Moment hierarchy for the spin-1/2 Heisenberg model on the square-kagome lattice with centred squares, J = (1, 1, 1)

Spins 1/2 sit on the infinite square-kagome lattice with centred squares. Its 2D cell has seven sites (A1 to A4, B1, B2, C), and B1(0,−1) is B1 shifted by (0,−1) cells. Each cell's 16 bonds form three symmetry classes:
class 1, J₁ = 1: A1–B1, A1–B2, A2–B1(0,−1), A2–B2(1,0), A3–B1(0,−1), A3–B2, A4–B1, A4–B2(1,0) (making a connected net)
class 2, J₂ = 1: A1–A3, A1–A4, A2–A3, A2–A4 (making squares)
class 3, J₃ = 1: A1–C, A2–C, A3–C, A4–C (spokes, making four-arm stars)
H = Σ J Sᵢ·Sⱼ counts each bond once, with ħ = 1. Bound the ground-state energy per site, e.

Bounds and proved ranges are rounded outwards (lower ends down, upper ends up). Gaps and percentages come from the printed numbers.

Let c₁, c₂, c₃ be the means of ⟨S·S⟩ over each class. Then e = (8/7)c₁ + (4/7)c₂ + (4/7)c₃. Squares give a first bound. Their four-spin terms cancel by S×S = iS, and an unbonded pair is given its extreme S·S.
Let S be A1's spin, and L₁ the sum over B1, B2, L₂ the sum over A3, A4 and L₃ the spin of C. For U = −2.3 S − 0.4 L₁ − 0.4 L₂ − 0.5 L₃ + iS×(0.8 L₁ + 0.9 L₂ + L₃) and V = 1.1 + S·(0.8 L₁ + 0.9 L₂ + L₃),
  0 ≤ U†·U + V² = 5.1775 + 6S·L₁ + 6.43 S·L₂ + 7.1 S·L₃ + 0.64 L₁² + 1.4 L₁·L₂ + 1.6 L₁·L₃ + 0.7675 L₂² + 1.75 L₂·L₃ + L₃².
On average S·L₁ = 2c₁, S·L₂ = 2c₂, S·L₃ = c₃, L₁² ≤ 2, L₁·L₂ ≤ 0.5 + 2c₁, L₁·L₃ ≤ 0.5, L₂² ≤ 2, L₂·L₃ = 2c₃ and L₃² = 0.75, so 14.8 c₁ + 12.86 c₂ + 10.6 c₃ ≥ −10.2425.
Let S be B1's spin, and L₁ the sum over A1, A2(0,1), A3(0,1), A4. For U = −2.6 S − 0.5 L₁ + iS×L₁ and V = 1.3 + S·L₁,
  0 ≤ U†·U + V² = 6.76 + 8.4 S·L₁ + L₁².
On average S·L₁ = 4c₁ and L₁² ≤ 5 + 4c₂, so 33.6 c₁ + 4c₂ ≥ −11.76.
Let S be C's spin, and L₃ the sum over A1, A2, A3, A4. For U = −2.1 S − 0.5 L₃ + iS×L₃ and V = 1.1 + S·L₃,
  0 ≤ U†·U + V² = 4.5175 + 6.5 S·L₃ + L₃².
On average S·L₃ = 4c₃ and L₃² ≤ 4 + 8c₂, so 8c₂ + 26c₃ ≥ −8.5175.
Multiplying by 0.03312, 0.01942 and 0.008475 and adding gives e ≥ −0.6398 + R, with the remainder R = 0.00017 c₁ + 0.00003 c₂ + 0.000007 c₃ (rounded away from zero). Since c₁ ≥ −3/4, c₂ ≥ −3/4 and c₃ ≥ −3/4, R ≥ −0.00016. So e ≥ −0.6400.

Any state bounds e from above. These repeat a unit along the given cell vectors, perhaps with commuting or disjoint gates on top, so that interval arithmetic can evaluate them on the infinite lattice.
optimized unit | repeated by | e ≤
seven unentangled spins | (1,0) (0,1) | −0.3035
seven spins with 16 commuting gates exp(−iθSᶻSᶻ), one a bond, in local axes | (1,0) (0,1) | −0.4429
one 14-site cluster | (1,1) (1,−1) | −0.4674
one 14-site cluster joined by two 4-site gates | (1,1) (1,−1) | −0.4801

The matrix ⟨P†Q⟩ over any list of operators is positive semidefinite in every state. A ground state averaged over symmetries keeps its energy, so entries can be equated under translations and 8 point operations, and many vanish or coincide by spin symmetries and time reversal. Optimizing over the remaining entries, or moments, is a semidefinite program, whose dual certificate is verified in interval arithmetic. Lists are centred on A1, B1 and C, with 1 included, and reach is the sum of an operator's sites' distances from the centre, in bonds. For example, with A1, B1, A3 as sites 0 to 2, the matrix's real part, summed over components, includes
P \ Q | S₀ | S₁ | S₂ | iS₀×S₁ | iS₀×S₂
S₀ | 3/4 | c₁ | c₂ | −c₁ | −c₂
S₁ | c₁ | 3/4 | ⟨S₁·S₂⟩ | c₁ | 0
S₂ | c₂ | ⟨S₁·S₂⟩ | 3/4 | 0 | c₂
iS₀×S₁ | −c₁ | c₁ | 0 | 3/8 − (1/2)c₁ | (1/2)⟨S₁·S₂⟩
iS₀×S₂ | −c₂ | 0 | c₂ | (1/2)⟨S₁·S₂⟩ | 3/8 − (1/2)c₂

rung | operators added (how many at each centre) | moments | e ≥ | relative gap to −0.4801 | uncertified c₁, c₂, c₃ | seconds
1 | Sᵢ to reach 1 (6+5+5) | 9 | −0.9108 | 90% | −0.56, 0.09, −0.56 | <0.1
2 | Sᵢ to reach 4 (46+47+37) | 95 | −0.9108 | 90% | −0.56, 0.09, −0.56 | 0.1
3 | Sᵢ·Sⱼ on bonds to reach 5 (38+40+24) | 238 | −0.6233 | 30% | −0.38, 0.00, −0.34 | 0.2
4 | Sᵢ×Sⱼ on bonds to reach 5 (38+40+24) | 521 | −0.5587 | 16% | −0.30, −0.10, −0.28 | 0.6
5 | rank-2 SᵢSⱼ on bonds to reach 5 (38+40+24) | 521 | −0.5587 | 16% | −0.30, −0.10, −0.28 | 0.4
6 | products of spins two steps apart to reach 2 (39+42+18) | 946 | −0.5448 | 13% | −0.30, −0.08, −0.28 | 0.9
7 | three-spin products to reach 2 (40+24+24) | 1393 | −0.5267 | 9.7% | −0.29, −0.05, −0.28 | 3
8 | Sᵢ·Sⱼ on bonds to reach 6 (50+44+28); Sᵢ×Sⱼ on bonds to reach 6 (50+44+28); rank-2 SᵢSⱼ on bonds to reach 6 (50+44+28); products of spins two steps apart to reach 5 (156+168+102); three-spin products to reach 4 (140+112+120) | 4327 | −0.5172 | 7.7% | −0.29, −0.05, −0.28 | 40
Rank 2 is the symmetric traceless part of the tensor product, and pairs two steps apart get all three products. Three-spin products live on connected triples, as Sᵢ(Sⱼ·Sₖ) and Sᵢ·(Sⱼ×Sₖ). The levels of a two-arm star require c₁ + c₃ ≥ −1, but rungs 1 and 2 have −1.12 and −1.12. Rung 3 has −0.72.

Starting from rung 7's −0.5267, each group of operators is either dropped or extended by one shell, and the extensions' gains were used to choose rung 8:
operators | e ≥ if dropped | next reach (how many) | moments | e ≥ if extended
Sᵢ | −0.5336 | 5 (67+69+53) | 1786 | −0.5267
Sᵢ·Sⱼ on bonds | −0.5275 | 6 (50+44+28) | 1471 | −0.5266
Sᵢ×Sⱼ on bonds | −0.5343 | 6 (50+44+28) | 1548 | −0.5265
rank-2 SᵢSⱼ on bonds | −0.5267 | 6 (50+44+28) | 1626 | −0.5267
products of spins two steps apart | −0.5302 | 3 (75+66+42) | 1666 | −0.5252
three-spin products | −0.5448 | 3 (88+72+72) | 1659 | −0.5212
Dropping three-spin products costs most, 0.0181 or 39% of that rung's gap. Of the extensions that were run, that of three-spin products gains most, 0.0055 or 12% of that rung's gap. Adding Sᵢ·Sⱼ on bonds gained 0.2875 at first, but only 0.0008 of that is lost by dropping them now.

Rung 8 raises the −0.6400 worked out above to −0.5172, with a separate certificate that isn't printed. So −0.5172 ≤ e ≤ −0.4801, which is 0.1766 to 0.2137 below the unentangled state's −0.3035. Diagonalizing 14 sites with periods (1,1) (1,−1) gives an uncertified −0.5179, which the lower bound rules out for the infinite lattice. Minimizing and maximizing a mean under rung 7 and e ≤ −0.4801 bounds it too.
symmetry-averaged mean | rung 8, uncertified | best trial state | proved range
c₁ | −0.289 | −0.263 | −0.360 to −0.180
c₂ | −0.045 | −0.031 | −0.268 to 0.230
c₃ | −0.281 | −0.283 | −0.365 to −0.142
S·S on A1–A2 (2 steps) | 0.145 | not run | −0.190 to 0.248
S·S on A1–B1(0,−1) (2 steps) | −0.047 | not run | −0.226 to 0.137
S·S on A1–C(−1,0) (3 steps) | −0.076 | not run | −0.287 to 0.155
S·S on A1–B1(−1,0) (3 steps) | −0.076 | not run | not run
S·S on A1–A2(−1,1) (4 steps) | 0.077 | not run | not run

At other values of the spin S, rung 7 and a state with commuting gates, its repeating unit and angles chosen afresh for each row, give these bounds, beside the rung's uncertified means, all divided by S²:
S | e/S² ≥ | e/S² ≤ | relative gap | c₁ | c₂ | c₃ | S·S on A1–A2
1 | −1.6663 | −1.4803 | 13% | −0.94 | −0.14 | −0.89 | 0.74
3/2 | −1.5067 | −1.3897 | 8.4% | −0.87 | −0.06 | −0.84 | 0.81
2 | −1.4294 | −1.3452 | 6.3% | −0.84 | −0.01 | −0.81 | 0.86
5/2 | −1.3842 | −1.3187 | 5.0% | −0.82 | 0.02 | −0.80 | 0.89
3 | −1.3545 | −1.3011 | 4.1% | −0.81 | 0.04 | −0.79 | 0.90